An electron in a plane on a dipole of charges ±1 at a separation of 2: from a local energy fitted at a few configurations to a proof

An electron moves in the xz plane around two fixed point charges on the z axis: A, of charge 1, at z = −1, and B, of charge −1, at z = 1. Its distances are a from A and b from B. E is the ground-state energy. In atomic units, without the constant Coulomb energy between A and B,
  H = −∇²/2 + V, with V = 1/b − 1/a.
A large variational calculation gives E ≈ −1.49303 (computed), and the continuum starts at 0. The task is to prove a lower bound without a basis set.

The configurations are |a − b| ≤ 2 ≤ a + b. Let c = (a² + b² − 4)/(2ab), the cosine of the angle between the directions to A and B. The lowest state is unique and has no nodes, so it is a function of a and b. With Δ = ∇²,
  |∇a|² = 1, |∇b|² = 1, ∇a·∇b = c, Δa = 1/a, Δb = 1/b.

The local energy of φ = exp(−S) is
  W = Hφ/φ = V + ΔS/2 − |∇S|²/2.
For any state ψ of this form, integration by parts gives ⟨ψ|H − W|ψ⟩ = ∫|∇ψ − ψ∇φ/φ|²/2 ≥ 0, so E ≥ inf W (Barta's inequality). Here S must be finite inside the region. It may have cusps, but no kink across a line, which would add a delta function to W. It is easy to choose the coefficients that maximize the lowest W on a sample of configurations, but that proves nothing, since the optimum tends to push W down wherever it is not sampled. So minimize W numerically to find a counterexample, a simple configuration where W is lower, add it to the sample, and optimize again. The coefficients are rounded one at a time, optimizing the rest again. Rounding can lower W a little. The final bound is a round number just below inf W, and its gap to E comes from the printed numbers. Where W can diverge, the constraint is that its leading coefficient is not negative. Limits are for ε → 0⁺.

Take S = αa + βb + γ ln(a + b) + δ ln(3 − a + b) + ηb²/(10 + b²), for which
  ∂S/∂a = α − δ/(3 − a + b) + γ/(a + b),
  ∂S/∂b = β + 2ηb/(10 + b²) − 2ηb³/(10 + b²)² + δ/(3 − a + b) + γ/(a + b),
  ΔS = α/a + β/b + 4η/(10 + b²) − 12ηb²/(10 + b²)² + 8ηb⁴/(10 + b²)³ − δ/(a(3 − a + b)) + δ/(b(3 − a + b)) − 2δ/(3 − a + b)² + 2δc/(3 − a + b)² + γ/(a(a + b)) + γ/(b(a + b)) − 2γ/(a + b)² − 2γc/(a + b)².
The last three terms of S were picked by scanning about 30 simple ones, with constants sized from the variational wave function. That scan already optimized S over all configurations, and proved E ≥ −1.5021 with
  S = 1.7373a − 0.005b + 0.138 ln(a + b) − 0.98 ln(3 − a + b) + 0.41b²/(10 + b²).
Here the coefficients are found again from a sample, and the known optimum's gap to E sets how finely to round, and when to stop.

Begin with a sample of typical configurations, drawn at random from the variational wave function and moved to the nearest points of a coarse grid:
  a = 0.2, b = 2 (on the side of A): W ≈ −4.5 + 2.5α + 0.25β + 1.03306γ − 0.509983δ + 0.0437318η − (0.707107α + 0.0353553β + 0.337483γ − 0.139948δ + 0.00721538η)² − (0.706222β + 0.32101γ + 0.14713δ + 0.144127η)²
  a = 0.2, b = 2.2 (on the axis, on the side of A): W ≈ −4.5455 + 2.5α + 0.22727β + 0.78914γ − 0.45455δ + 0.031578η − (0.70711α + 0.70711β + 0.58926γ + 0.14128η)²
  a = 0.4, b = 1.8 (on the side of A): W ≈ −1.94444 + 1.25α + 0.277778β + 0.573921γ − 0.294135δ + 0.0582523η − (0.707107α − 0.294628β + 0.18749γ − 0.227667δ − 0.0605063η)² − (0.642802β + 0.292183γ + 0.146091δ + 0.132009η)²
  a = 0.8, b = 2.4 (on the side of A): W ≈ −0.83333 + 0.625α + 0.20833β + 0.10173γ − 0.1083δ + 0.021663η − (0.70711α + 0.44194β + 0.35908γ − 0.057645δ + 0.085407η)² − (0.55199β + 0.1725γ + 0.12δ + 0.10667η)²
  a = 0.3, b = 2.1 (on the side of A): W ≈ −2.8571 + 1.6667α + 0.2381β + 0.55115γ − 0.3238δ + 0.037364η − (0.70711α + 0.2806β + 0.41154γ − 0.088856δ + 0.056755η)² − (0.64905β + 0.27044γ + 0.13522δ + 0.13128η)²
  a = 0.5, b = 2.3 (on the side of A): W ≈ −1.565 + α + 0.2174β + 0.2218γ − 0.1774δ + 0.02635η − (0.7071α + 0.4735β + 0.4216γ − 0.04868δ + 0.09316η)² − (0.5252β + 0.1876γ + 0.1094δ + 0.1033η)²
  a = 0.2, b = 1.8 (between A and B, on the side of A): W ≈ −4.4444 + 2.5α + 0.27778β + 1.3889γ − 0.57761δ + 0.058252η − (0.70711α − 0.70711β − 0.30744δ − 0.14522η)²
  a = 0.25, b = 2.15 (on the side of A): W ≈ −3.535 + 2α + 0.2326β + 0.646γ − 0.3758δ + 0.0344η − (0.7071α + 0.4506β + 0.4824γ − 0.05235δ + 0.09061η)² − (0.545β + 0.2271γ + 0.1112δ + 0.1096η)²
  a = 0.42, b = 2.38 (on the side of A): W ≈ −1.9608 + 1.1905α + 0.21008β + 0.2552γ − 0.20088δ + 0.02256η − (0.70711α + 0.65108β + 0.48507γ − 0.011295δ + 0.1263η)² − (0.27585β + 0.098518γ + 0.055615δ + 0.053512η)²
  a = 0.62, b = 2.58 (on the side of A): W ≈ −1.2253 + 0.80645α + 0.1938β + 0.1221γ − 0.12553δ + 0.014471η − (0.70711α + 0.6721β + 0.431γ − 0.0070586δ + 0.125η)² − (0.21974β + 0.068669γ + 0.044303δ + 0.04087η)²
  a = 0.5, b = 1.9 (on the side of A): W ≈ −1.47368 + α + 0.263158β + 0.365497γ − 0.222923δ + 0.050694η − (0.707107α − 0.0521026β + 0.272918γ − 0.172548δ − 0.0106887η)² − (0.705185β + 0.293827γ + 0.160269δ + 0.144667η)²
  a = 0.6, b = 2.6 (on the axis, on the side of A): W ≈ −1.282 + 0.8333α + 0.1923β + 0.1252γ − 0.1282δ + 0.01376η − (0.7071α + 0.7071β + 0.4419γ + 0.1309η)²
  a = 0.06, b = 2.02 (on the side of A): W ≈ −16.17162 + 8.333333α + 0.2475248β + 3.814176γ − 1.656765δ + 0.04241089η − (0.7071068α + 0.245037β + 0.4577614γ − 0.09315923δ + 0.04993247η)² − (0.6632924β + 0.3188906γ + 0.1337283δ + 0.1351626η)²
  a = 0.02, b = 1.98 (between A and B, on the side of A): W ≈ −49.495 + 25α + 0.25253β + 12.626γ − 5.0707δ + 0.045076η − (0.70711α − 0.70711β − 0.28512δ − 0.1445η)²
The last eight were added one at a time, because the fits to smaller samples lost too much in rounding.

Round 1. The best coefficients for the sample are about η = 7.8, δ = −16.5, γ = −0.298, β = 1.7576 and α = −1.2168, and the lowest W in it is then −1.3900. That is above the computed E, so W must be lower somewhere else.
A counterexample is a = 2 + ε, b = ε (at B), where
  εW → β/2 + γ/4 + δ/2 + 1.
With these coefficients that is −6.4, so W → −∞. Add it to the sample.

Round 2. The best coefficients for the sample are about η = 0.54, δ = −2.29, γ = 0.087, β = 0.2476 and α = 1.4938, and the lowest W in it is then −1.4748. That is above the computed E, so W must be lower somewhere else.
A counterexample is a = ε, b = 2 + ε (at A), where
  εW → α/2 + γ/4 − δ/10 − 1.
With these coefficients that is −0.0024, so W → −∞. Add it to the sample.

Round 3. The best coefficients for the sample are about η = 0.23, δ = −2.37, γ = 0.11, β = 0.3173 and α = 1.471, and the lowest W in it is then −1.4792. That is above the computed E, so W must be lower somewhere else.
A counterexample is a = 1.995, b = 0.005 (between A and B, on the side of B), where
  W ≈ 199.5 + 0.25063α + 100β + 50.125γ + 96.801δ + 0.2η − (0.70711α − 0.70711β − 1.4002δ − 0.0007071η)².
With these coefficients that is −9.35. Add it to the sample.

Round 4. The best coefficients for the sample are about η = 0.23, δ = −2.27, γ = 0.109, β = 0.2983 and α = 1.4915, and the lowest W in it is then −1.4800. That is above the computed E, so W must be lower somewhere else.
A counterexample is a = 1.95, b = 0.05 (between A and B, on the side of B), where
  W ≈ 19.487 + 0.25641α + 10β + 5.1282γ + 7.2049δ + 0.1998η − (0.70711α − 0.70711β − 1.2856δ − 0.0070675η)².
With these coefficients that is −7.04. Add it to the sample.

Round 5. The best coefficients for the sample are about η = 0.23, δ = −1.82, γ = 0.11, β = 0.2103 and α = 1.581, and the lowest W in it is then −1.4842. That is above the computed E, so W must be lower somewhere else.
A counterexample is a = 1.75, b = 0.25 (between A and B, on the side of B), where
  W ≈ 3.43 + 0.286α + 2β + 1.14γ + 0.254δ + 0.195η − (0.707α − 0.707β − 0.943δ − 0.0349η)².
With these coefficients that is −3.16. Add it to the sample.

Round 6. The best coefficients for the sample are about η = 0.15, δ = −1.32, γ = 0.112, β = 0.1287 and α = 1.68, and the lowest W in it is then −1.4895. That is above the computed E, so W must be lower somewhere else.
A counterexample is a = 1.5, b = 0.5 (between A and B, on the side of B), where
  W ≈ 1.333 + 0.3333α + β + 0.6667γ − 0.1667δ + 0.1811η − (0.7071α − 0.7071β − 0.7071δ − 0.0673η)².
With these coefficients that is −1.737. Add it to the sample.

Round 7. The best coefficients for the sample are about η = 0.094, δ = −1.158, γ = 0.113, β = 0.1083 and α = 1.712, and the lowest W in it is then −1.4916. That is above the computed E, so W must be lower somewhere else.
A counterexample is a = 1/ε + 2, b = 1/ε (far away, on the axis, on the side of B), where
  W → −α²/2 − αβ − β²/2.
With these coefficients that is −1.657. Add it to the sample.

Round 8. The best coefficients for the sample are about η = 0.53, δ = −1.05, γ = 0.114, β = −0.0046 and α = 1.7334, and the lowest W in it is then −1.4950.
A counterexample is a = 1.25, b = 0.75 (between A and B, on the side of B), where
  W ≈ 0.533333 + 0.4α + 0.666667β + 0.533333γ − 0.213333δ + 0.160172η − (0.707107α − 0.707107β − 0.565685δ − 0.0950699η)².
With these coefficients that is −1.5486. Add it to the sample.

Round 9. The best coefficients for the sample are about η = 0.55, δ = −0.975, γ = 0.108, β = −0.0209 and α = 1.7512, and the lowest W in it is then −1.4970.
A counterexample is a = 3, b = 3 (in the midplane), where
  W ≈ 0.16667α + 0.16667β + 0.0061728γ − 0.024691δ + 0.0029159η − (0.70711α + 0.54997β + 0.20951γ − 0.052378δ + 0.091408η)² − (0.44444β + 0.074074γ + 0.14815δ + 0.073869η)².
With these coefficients that is −1.5209. Add it to the sample.

Round 10. The best coefficients for the sample are about η = 0.4, δ = −1.02, γ = 0.141, β = 0.0051 and α = 1.727, and the lowest W in it is then −1.5010.
A counterexample is a = 1, b = 1 (between A and B, in the midplane), where
  W ≈ 0.5α + 0.5β + 0.5γ − 0.22222δ + 0.13524η − (0.70711α − 0.70711β − 0.4714δ − 0.11688η)².
With these coefficients that is −1.5106. Add it to the sample.

Round 11. The best coefficients for the sample are about η = 0.4, δ = −1, γ = 0.141, β = 0.0016 and α = 1.731, and the lowest W in it is then −1.5016.
A counterexample is a = 0.1, b = 2.1 (on the axis, on the side of A), where
  W ≈ −9.5238 + 5α + 0.2381β + 1.9677γ − 0.95238δ + 0.037364η − (0.70711α + 0.70711β + 0.64282γ + 0.14302η)².
With these coefficients that is −1.5087. Add it to the sample.

Round 12. The best coefficients for the sample are about η = 0.4, δ = −0.98, γ = 0.142, β = −0.004 and α = 1.737, and the lowest W in it is then −1.5019.
No configuration is much lower now. With S = 1.737a − 0.004b + 0.142 ln(a + b) − 0.98 ln(3 − a + b) + 0.4b²/(10 + b²), the inequality W ≥ −1.503, with its denominators cleared, was verified rigorously for all configurations by Bernstein subdivision. That proves E ≥ −1.503, which leaves a gap of 0.010 to the computed E. This bound is worse than the −1.5021 that the scan had already proved. Without rounding, the lowest W in the sample could reach −1.5016 (computed). So no coefficients can give more than about that, and the rest of the gap needs more terms.